A particle in a wavy disc with the harmonics 1, 2 and 6

A hard wall follows (1.25ρ cos t, ρ sin t), with ρ = 1 + 0.2 cos t + 0.15 cos 2t + 0.02 cos 6t. Bound the lowest eigenvalue λ of the continuum −∇² inside.

Bounds, including those on the sums u and v, are rounded outwards (lower ones down, upper ones up). Percentages come from the printed bounds.

The area is 1.2893125π, so Faber–Krahn gives λ ≥ 4.485. In polar coordinates, these two sums solve −∇²ψ = k²ψ exactly, for k = 2.2 and 2.28:

u = J₀(2.2r) + 0.47 J₁(2.2r) cos θ + 0.83 J₂(2.2r) cos 2θ + 0.09 J₃(2.2r) cos 3θ − 0.31 J₄(2.2r) cos 4θ + 0.32 J₅(2.2r) cos 5θ + 2.7 J₆(2.2r) cos 6θ
v = J₀(2.28r) + 0.55 J₁(2.28r) cos θ + 0.86 J₂(2.28r) cos 2θ + 0.06 J₃(2.28r) cos 3θ − 0.36 J₄(2.28r) cos 4θ + 1.1 J₅(2.28r) cos 5θ + 0.38 J₆(2.28r) cos 6θ

Along the part of the wall that symmetry doesn't repeat, with each term rounded to four decimals and left out if that gives zero:

t | r, θ | u on the wall | v on the wall
0° | 1.712, 0.0° | −0.4019 + 0.0122 + 0.3451 + 0.0374 − 0.0762 + 0.0341 + 0.0992 = 0.0499 | −0.4017 − 0.0160 + 0.3327 + 0.0255 − 0.0960 + 0.1333 + 0.0166 = −0.0056
15° | 1.634, 12.1° | −0.3912 + 0.0450 + 0.3374 + 0.0289 − 0.0451 + 0.0140 + 0.0235 = 0.0125 | −0.4004 + 0.0234 + 0.3324 + 0.0199 − 0.0572 + 0.0553 + 0.0039 = −0.0227
30° | 1.465, 24.8° | −0.3258 + 0.1077 + 0.2597 + 0.0084 + 0.0080 − 0.0103 − 0.0383 = 0.0094 | −0.3526 + 0.1021 + 0.2649 + 0.0059 + 0.0103 − 0.0410 − 0.0065 = −0.0169
45° | 1.292, 38.7° | −0.2021 + 0.1451 + 0.0875 − 0.0111 + 0.0313 − 0.0107 − 0.0142 = 0.0258 | −0.2411 + 0.1542 + 0.0915 − 0.0079 + 0.0406 − 0.0426 − 0.0024 = −0.0077
60° | 1.116, 54.2° | −0.0259 + 0.1397 − 0.1150 − 0.0179 + 0.0173 + 0.0001 + 0.0085 = 0.0068 | −0.0703 + 0.1563 − 0.1225 − 0.0129 + 0.0226 + 0.0004 + 0.0015 = −0.0249
75° | 0.939, 71.5° | 0.1860 + 0.0853 − 0.2434 − 0.0104 − 0.0032 + 0.0026 + 0.0014 = 0.0183 | 0.1434 + 0.0985 − 0.2631 − 0.0075 − 0.0043 + 0.0106 + 0.0002 = −0.0222
90° | 0.830, 90.0° | 0.3249 − 0.2593 − 0.0076 − 0.0019 = 0.0561 | 0.2862 − 0.2822 − 0.0100 − 0.0003 = −0.0063
105° | 0.834, 108.5° | 0.3202 − 0.0869 − 0.2082 + 0.0077 − 0.0021 − 0.0015 + 0.0007 = 0.0299 | 0.2815 − 0.1015 − 0.2266 + 0.0056 − 0.0028 − 0.0061 + 0.0001 = −0.0498
120° | 0.902, 125.8° | 0.2323 − 0.1589 − 0.0914 + 0.0109 + 0.0082 + 0.0026 = 0.0037 | 0.1908 − 0.1842 − 0.0990 + 0.0079 + 0.0109 − 0.0001 + 0.0004 = −0.0733
135° | 0.972, 141.3° | 0.1451 − 0.2070 + 0.0697 + 0.0060 + 0.0121 + 0.0030 − 0.0029 = 0.0260 | 0.1016 − 0.2378 + 0.0752 + 0.0043 + 0.0159 + 0.0121 − 0.0005 = −0.0292
150° | 1.051, 155.2° | 0.0484 − 0.2293 + 0.2240 − 0.0044 + 0.0028 + 0.0025 − 0.0063 = 0.0377 | 0.0039 − 0.2600 + 0.2401 − 0.0032 + 0.0037 + 0.0099 − 0.0011 = −0.0067
165° | 1.157, 167.9° | −0.0704 − 0.2232 + 0.3423 − 0.0163 − 0.0161 − 0.0033 + 0.0038 = 0.0168 | −0.1142 − 0.2475 + 0.3634 − 0.0117 − 0.0210 − 0.0134 + 0.0006 = −0.0438
180° | 1.213, 180.0° | −0.1279 − 0.2122 + 0.3871 − 0.0223 − 0.0283 − 0.0083 + 0.0163 = 0.0044 | −0.1703 − 0.2317 + 0.4086 − 0.0160 − 0.0369 − 0.0334 + 0.0028 = −0.0769

A fine grid with a bound on the second derivative proves u ≥ 0.0018 and v ≤ −0.0053 on the whole wall. As v(0) = 1, a nodal domain of v lies inside, so λ ≤ 2.28² = 5.1984. If u were negative somewhere inside, that nodal domain would have the level 2.2², and so by Faber–Krahn an area of at least 1.194π. For r ≤ 0.35, |Jₘ(x)| ≤ (x/2)ᵐ/m! gives u ≥ J₀(0.77) − 0.244 > 0. The remaining area 1.1668125π is too small. So u is positive, and by Barta λ ≥ 2.2² = 4.84. Linear programs for the coefficients, which must leave a margin for the gaps in the grid, give:

highest order | lower | upper | gap/upper | time
0 | 1.97 | none found | – | 0.2 s
1 | 2.62 | 8.40 | 69% | 0.4 s
2 | 4.71 | 5.28 | 11% | 0.4 s
4 | 4.76 | 5.27 | 9.7% | 0.7 s
7 | 4.94 | 5.08 | 2.8% | 1.0 s
11 | 4.982 | 5.037 | 1.1% | 1.3 s
17 | 4.995 | 5.025 | 0.60% | 2.1 s

The best lower bound, 4.995, beats Faber–Krahn by 11%.